A relativistic kinetic energy with a quadratic-plus-cubic potential in three dimensions

(a) A particle in three dimensions has H = √(p² + M²) + V with M = 0 and V = r³ + 2r² (ħ = c = 1). Enclose its lowest energy E₀ with angular momentum ℓ = 2.
(b) As in (a), with M = 1.
(c) As in (a), with M = 2.

Bounds are rounded outwards (lower ones down, upper ones up), and Kato's constant is rounded down. Gaps and percentages come from the rounded numbers as printed.

(a) Writing ψ = r²Yf(r), with Y a spherical harmonic, makes f a radial function in 7 dimensions, on which |p| acts as it does there. As e^(−t|p|) preserves positivity, Barta's |p| ≥ (|p|φ)/φ holds for φ > 0. On the Poisson kernel b(b² + r²)^(−4), and on its integral over b, |p| acts as −∂/∂b.

Kato's inequality has the constant 8/π > 5/2 here, so |p| ≥ (5/2)/r. With U = V + (5/2)/r,
  r(U − 39/8) = r⁴ + 2r³ − 39r/8 + 5/2 = (r − 3/4)²(r² + 7r/2 + 39/16) + (9/4)(r − 17/24)² ≥ 0
so E₀ ≥ 39/8 > 4.87.

φ = (4/9 + r²)^(−3) gives |p| ≥ 4/(4/9 + r²). With U = V + 4/(4/9 + r²),
  (9r² + 4)(U − 136/25) = 9r⁵ + 18r⁴ + 4r³ − 1024r²/25 + 356/25 = (r − 4/5)²(9r³ + 162r²/5 + 1252r/25 + 1304/125) + 8(r − 24/25)² + 596/3125 ≥ 0
so E₀ ≥ 136/25 = 5.44.

φ = (1 + r²)^(−4) gives |p| ≥ (7 − r²)/(1 + r²). With U = V + (7 − r²)/(1 + r²),
  (r² + 1)(U − 141/25) = r⁵ + 2r⁴ + r³ − 116r²/25 + 34/25 = (r − 4/5)²(r³ + 18r²/5 + 153r/25 + 7412/9625) + (160/77)(r − 323/500)² ≥ 0
so E₀ ≥ 141/25 = 5.64.

Upper bound. The state f = e^(−a²r²/2) has ⟨H⟩ = 16a/(5√π) + 64/(5√π·a³) + 7/a². That is least near a = 2.34, and a = 5/2 gives E₀ ≤ 8/√π + 512/(625√π) + 28/25 < 6.10.

So 5.64 ≤ E₀ ≤ 6.10, a gap of 7.6% of the height above M + min V (6.06). Numerically (uncertified) E₀ ≈ 6.063. On the same scale the lower bounds 4.87, 5.44 and 5.64 miss it by 20%, 10% and 7.0%, and the upper by 0.61%.

(b) By Cauchy–Schwarz, √(p² + M²) ≥ k|p| + M√(1 − k²) for 0 ≤ k ≤ 1.

Kato's inequality has the constant 8/π > 5/2 here, so |p| ≥ (5/2)/r. With k = 24/25 and U = V + (24/25)((5/2)/r),
  r(U − 71/15) = r⁴ + 2r³ − 71r/15 + 12/5 = (r² + r − 5/4)² + (67/45)(r − 3/4)² + r²/90 ≥ 0
so E₀ ≥ 71/15 + 7/25 = 376/75 > 5.01.

φ = (9/16 + r²)^(−3) gives |p| ≥ (9/2)/(9/16 + r²). With k = 24/25 and U = V + (24/25)((9/2)/(9/16 + r²)),
  (16r² + 9)(U − 16/3) = 16r⁵ + 32r⁴ + 9r³ − 202r²/3 + 528/25 = (r − 3/4)²(16r³ + 56r² + 84r + 67/6) + 16(r − 61/64)² + 1943/6400 ≥ 0
so E₀ ≥ 16/3 + 7/25 = 421/75 > 5.61.

φ = (81/100 + r²)^(−4) gives |p| ≥ (63/10 − 10r²/9)/(81/100 + r²). With k = 24/25 and U = V + (24/25)((63/10 − 10r²/9)/(81/100 + r²)),
  (100r² + 81)(U − 137/25) = 100r⁵ + 200r⁴ + 81r³ − 1478r²/3 + 4023/25 = (r − 4/5)²(100r³ + 360r² + 593r + 2426/15) + 64(r − 283/300)² + 2579/5625 ≥ 0
so E₀ ≥ 137/25 + 7/25 = 144/25 = 5.76.

Upper bound. The state f = e^(−a²r²/2) has ⟨H⟩ ≤ √(7a²/2 + 1) + 64/(5√π·a³) + 7/a², by concavity of the root. That is least near a = 2.34, and a = 5/2 gives E₀ ≤ √366/4 + 512/(625√π) + 28/25 < 6.37.

So 5.76 ≤ E₀ ≤ 6.37, a gap of 12% of the height above M + min V (5.19). Numerically (uncertified) E₀ ≈ 6.189. On the same scale the lower bounds 5.01, 5.61 and 5.76 miss it by 23%, 11% and 8.3%, and the upper by 3.5%.

(c) Kato's inequality has the constant 8/π > 5/2 here, so |p| ≥ (5/2)/r. With k = 12/13 and U = V + (12/13)((5/2)/r),
  r(U − 23/5) = r⁴ + 2r³ − 23r/5 + 30/13 = (r² + r − 6/5)² + (7/5)(r − 11/14)² + 31/9100 ≥ 0
so E₀ ≥ 23/5 + 10/13 = 349/65 > 5.36.

φ = (9/16 + r²)^(−3) gives |p| ≥ (9/2)/(9/16 + r²). With k = 12/13 and U = V + (12/13)((9/2)/(9/16 + r²)),
  (16r² + 9)(U − 83/16) = 16r⁵ + 32r⁴ + 9r³ − 65r² + 4113/208 = (r − 3/4)²(16r³ + 56r² + 84r + 51/2) + 4(r − 9/8)² + 153/416 ≥ 0
so E₀ ≥ 83/16 + 10/13 = 1239/208 > 5.95.

φ = (1 + r²)^(−4) gives |p| ≥ (7 − r²)/(1 + r²). With k = 12/13 and U = V + (12/13)((7 − r²)/(1 + r²)),
  (r² + 1)(U − 16/3) = r⁵ + 2r⁴ + r³ − 166r²/39 + 44/39 = (r − 3/4)²(r³ + 7r²/2 + 91r/16 + 815/624) + (r − 5/8)² + 33r/3328 + 29/9984 ≥ 0
so E₀ ≥ 16/3 + 10/13 = 238/39 > 6.10.

Upper bound. The state f = e^(−a²r²/2) has ⟨H⟩ ≤ √(7a²/2 + 4) + 64/(5√π·a³) + 7/a², by concavity of the root. That is least near a = 2.38, and a = 5/2 gives E₀ ≤ 3√46/4 + 512/(625√π) + 28/25 < 6.67.

So 6.10 ≤ E₀ ≤ 6.67, a gap of 13% of the height above M + min V (4.54). Numerically (uncertified) E₀ ≈ 6.535. On the same scale the lower bounds 5.36, 5.95 and 6.10 miss it by 26%, 13% and 9.6%, and the upper by 3.0%.